Building a superpotential for a well behind a barrier in two dimensions, one function at a time

In the continuum in two dimensions, H = −∇² + V(r) (ħ = 1, mass ½), with V(r) = 10(r − 3)e^(−r). Bound the lowest level E with m = 0 and with |m| = 2 by factorizing H. Errors are relative to the binding energy.

Bounds are rounded outwards (lower ones down, upper ones up). Errors come from the printed numbers, unless stated otherwise.

For m = 0 and any φ(r), let A = d/dr − 1/(2r) + φ. On reduced radial functions H = A†A + L, where L = V + φ′ + φ/r − φ², so E ≥ inf L (Barta), as A†A ≥ 0. If the solution of Au = 0 has a finite norm and energy, it gives the upper bound ⟨L⟩. Maximizing inf L is a convex problem. Of 27 candidate terms, each step adds the one that does best and can be rounded and proved in interval arithmetic, with near ties going to the shorter formula. A few of the others, picked by rank, are compared with it, using unrounded and uncertified optima. The tables give each step's bounds, L at a few radii, and the time to round and prove the lower bound. Errors are measured from the middle of the node count's interval.

1. Alone, r e^(−r) leaves an error of 5.0%. Using r/√(0.25 + r²) instead would make it 2.5 times as large, and using r/(0.25 + r²) instead would make it 2.8 times as large. With φ = 8r e^(−r), L = −14e^(−r) + 2r e^(−r) − 64r²e^(−2r) ≥ −14.01, tightest at r ≈ 0 and 0.66.
2. Adding r/√(0.25 + r²) removes 71% of the error. That gain would be 97% as large with r e^(−10r), 87% with e^(−5r) and under 1% with 1/r. With φ = 13r e^(−r) − 2.37r/√(0.25 + r²), L = −4.74/√(0.25 + r²) − 5.6169r²/(0.25 + r²) + 2.37r²/(0.25 + r²)^(3/2) − 4e^(−r) − 3r e^(−r) + 61.62r²e^(−r)/√(0.25 + r²) − 169r²e^(−2r) ≥ −13.54, tightest at r ≈ 0.15 and 0.57.
3. Adding r e^(−r²) removes 15% of the error. That gain would be 13% as large with r/√(1 + r²), under 1% with 1/√r and under 1% with a constant. With φ = 12.6r e^(−r) − 1.9r/√(0.25 + r²) − 0.54r e^(−r²), φ′ = 12.6(1 − r)e^(−r) − 3.8/(1 + 4r²)^(3/2) + 0.54(2r² − 1)e^(−r²) and L ≥ −13.51, tightest at r ≈ 0.49.
4. Adding r/(1 + r²) removes 92% of the error. That gain would be 94% as large with r/√(1 + r²). With φ = 12.5r e^(−r) − 1.96r/√(0.25 + r²) − 3.53r e^(−r²) + 3.272r/(1 + r²), φ′ = 12.5(1 − r)e^(−r) − 3.92/(1 + 4r²)^(3/2) + 3.53(2r² − 1)e^(−r²) − 3.272(1 + r)(r − 1)/(1 + r²)² and L ≥ −13.358, tightest at r ≈ 0, 0.24, 0.56 and 1.0.
5. Adding r/(0.04 + r²) removes 42% of the error. That gain would be 68% as large with e^(−10r). With φ = 13.3r e^(−r) − 2.05r/√(0.25 + r²) − 3.54r e^(−r²) + 2.8626r/(1 + r²) − 0.0077r/(0.04 + r²), φ′ = 13.3(1 − r)e^(−r) − 4.1/(1 + 4r²)^(3/2) + 3.54(2r² − 1)e^(−r²) − 2.8626(1 + r)(r − 1)/(1 + r²)² + 0.1925(1 + 5r)(5r − 1)/(1 + 25r²)² and L ≥ −13.3526, tightest at r ≈ 0.22, 0.50 and 1.0.

A validated node count gives −13.34503 < E < −13.34502.
step | lower | error | upper | error | L(0.03) | L(0.18) | L(0.38) | L(0.67) | L(1) | time
1 | −14.01 | 5.0% | u ∉ L² | – | −13.58 | −12.84 | −13.38 | −14.00 | −13.08 | 10 ms
2 | −13.54 | 1.5% | u ∉ L² | – | −13.47 | −13.53 | −13.46 | −13.47 | −12.21 | 30 ms
3 | −13.51 | 1.2% | u ∉ L² | – | −13.44 | −13.49 | −13.49 | −13.40 | −12.25 | 60 ms
4 | −13.358 | 0.097% | u ∉ L² | – | −13.309 | −13.350 | −13.351 | −13.353 | −13.357 | 0.1 s
5 | −13.3526 | 0.057% | u ∉ L² | – | −13.3437 | −13.3520 | −13.3506 | −13.3436 | −13.3520 | 0.2 s

Refitting without one term multiplies the final unrounded error by 16 (r e^(−r)), 16 (r/√(0.25 + r²)), 24 (r e^(−r²)), 4.1 (r/(1 + r²)) and 1.6 (r/(0.04 + r²)).

For |m| = 2, L = V + φ′ + 5φ/r − φ².

1. Alone, r e^(−r) leaves an error of 90%. Using r/(1 + r²) instead would make it 1.2 times as large, and using 1/(5 + r) instead would make it 1.2 times as large. With φ = 5.6r e^(−r), L = 3.6e^(−r) + 4.4r e^(−r) − 31.36r²e^(−2r) ≥ −1.423, tightest at r ≈ 1.2.
2. Adding r/(25 + r²) removes 75% of the error. That gain would be 99% as large with r e^(−0.04r²). With φ = 4.3r e^(−r) + 14r/(25 + r²), L = 84/(25 + r²) − 4.2e^(−r) + 5.7r e^(−r) − 224r²/(25 + r²)² − 120.4r²e^(−r)/(25 + r²) − 18.49r²e^(−2r) ≥ −0.919, tightest at r ≈ 1.4 and 6.8. Here u = r^(5/2) (25 + r²)⁻⁷ exp(4.3e^(−r) + 4.3r e^(−r)).
3. Adding r/(1 + r²) removes 70% of the error. That gain would be 67% as large with r e^(−r²). With φ = 6.4r e^(−r) + 16r/(25 + r²) − 1.9r/(1 + r²), L = −11.4/(1 + r²) + 96/(25 + r²) + 8.4e^(−r) + 3.6r e^(−r) + 0.19r²/(1 + r²)² + 60.8r²/((1 + r²)(25 + r²)) − 288r²/(25 + r²)² + 24.32r²e^(−r)/(1 + r²) − 204.8r²e^(−r)/(25 + r²) − 40.96r²e^(−2r) ≥ −0.8, tightest at r ≈ 0.59 and 1.4.

A validated node count gives −0.75000 < E < −0.74999.
step | lower | error | upper | error | L(0.4) | L(0.87) | L(1.3) | L(2) | L(4) | time
1 | −1.423 | 90% | u ∉ L² | – | 1.338 | −1.054 | −1.396 | −0.619 | 0.220 | 10 ms
2 | −0.919 | 23% | −0.7454 | 0.61% | 0.152 | −0.615 | −0.908 | −0.797 | −0.702 | 30 ms
3 | −0.8 | 6.7% | −0.7474 | 0.35% | −0.702 | −0.769 | −0.796 | −0.711 | −0.511 | 50 ms

At step 3 the dual optimum (uncertified), the lowest-energy distribution that these terms can't rule out, puts probabilities 0.152, 0.763 and 0.085 at r ≈ 0.587, 1.44 and 7.64. Its ⟨r⟩ ≈ 1.84 and ⟨V⟩ ≈ −4.86 compare with the true 1.44 and −5.00.